Exact dimer ground states of a spin-(½, ½, 1, 1, ½) chain with two dimers and a lone spin per cell

Each cell n ∈ ℤ has spins aₙ, bₙ, cₙ, dₙ and fₙ of lengths ½, ½, 1, 1 and ½ (ħ = 1), in that order. With Tₙ = aₙ + bₙ and Uₙ = cₙ + dₙ,

H = D + λV, D = Σₙ [0.5 Tₙ² + 0.5 Uₙ²], V = Σₙ [fₙ·Tₙ₊₁ + dₙ·Tₙ + fₙ·Uₙ₊₁ + 2 fₙ·Uₙ].

Singlets on these dimers have energy 0. Bracket the range −λ₋ ≤ λ ≤ λ₊ in which no state is lower.

If C is a spin, or a sum of spins, outside a dimer of total spin T, and has length at most ℓ, then −r T²/2 ≤ C·T ≤ ℓ T²/2, with r = 1 for ℓ = ½ and ℓ + 1 otherwise, the triplet being the worst case. H ≥ 0 as long as each dimer's term in D pays for its terms in λV.

For λ > 0, the terms of V, grouped by dimer, obey (fₙ₋₁ + dₙ)·Tₙ ≥ −(5/2) Tₙ²/2 and (fₙ₋₁ + fₙ)·Uₙ + fₙ·Uₙ ≥ −(2 + 1) Uₙ²/2, so λ₊ ≥ 1/3.

Any state with ⟨λV⟩ < 0 wins once |λ| > ⟨D⟩/|⟨V⟩|. Trial states that gained little or nothing are left out. As a product state that repeats every two cells, couple a₁ with b₁ to a singlet, so that ⟨a₁·b₁⟩ = −3/4; likewise a₂ with b₂; couple c₁ with d₁ to a singlet, so that ⟨c₁·d₁⟩ = −2; couple c₂ + f₂ (spin 3/2) with d₂ to total spin ½, pointing down, so that ⟨c₂·d₂⟩ = −5/3, ⟨d₂·f₂⟩ = −5/6, ⟨cᶻ₂⟩ = −5/9, ⟨fᶻ₂⟩ = −5/18 and ⟨dᶻ₂⟩ = 1/3; point f₁ up. Per cell this has ⟨D⟩ = 1/6 and ⟨V⟩ = −7/18, so λ₊ ≤ 3/7 ≈ 0.4286. The best state of a finite run, with singlets and unpolarized lone spins elsewhere, gives λ₊ ≤ 1/3 on f₁…f₂ (total spin 0). So λ₊ = 1/3 exactly. The upper bound comes from the finite run f₁…f₂, by a separate certificate that is not printed.

For λ < 0, the terms of −V, grouped by dimer, obey −(fₙ₋₁ + dₙ)·Tₙ ≥ −(3/2) Tₙ²/2 and −(fₙ₋₁ + fₙ)·Uₙ − fₙ·Uₙ ≥ −(1 + 1/2) Uₙ²/2, so λ₋ ≥ 2/3.

As a product state that repeats every cell, couple b₁ + d₁ (spin 3/2) with c₁ to total spin ½, pointing up, so that ⟨b₁·c₁⟩ = −5/6, ⟨c₁·d₁⟩ = −5/3, ⟨bᶻ₁⟩ = 5/18, ⟨dᶻ₁⟩ = 5/9 and ⟨cᶻ₁⟩ = −1/3; point a₁, f₁ up. Per cell this has ⟨D⟩ = 11/9 and ⟨V⟩ = 3/2, so λ₋ ≤ 22/27 ≈ 0.8148. Finite runs give λ₋ ≤ 2/3 on f₁…f₂ (total spin 2). So λ₋ = 2/3 exactly. The upper bound comes from the finite run f₁…f₂, by a separate certificate that is not printed.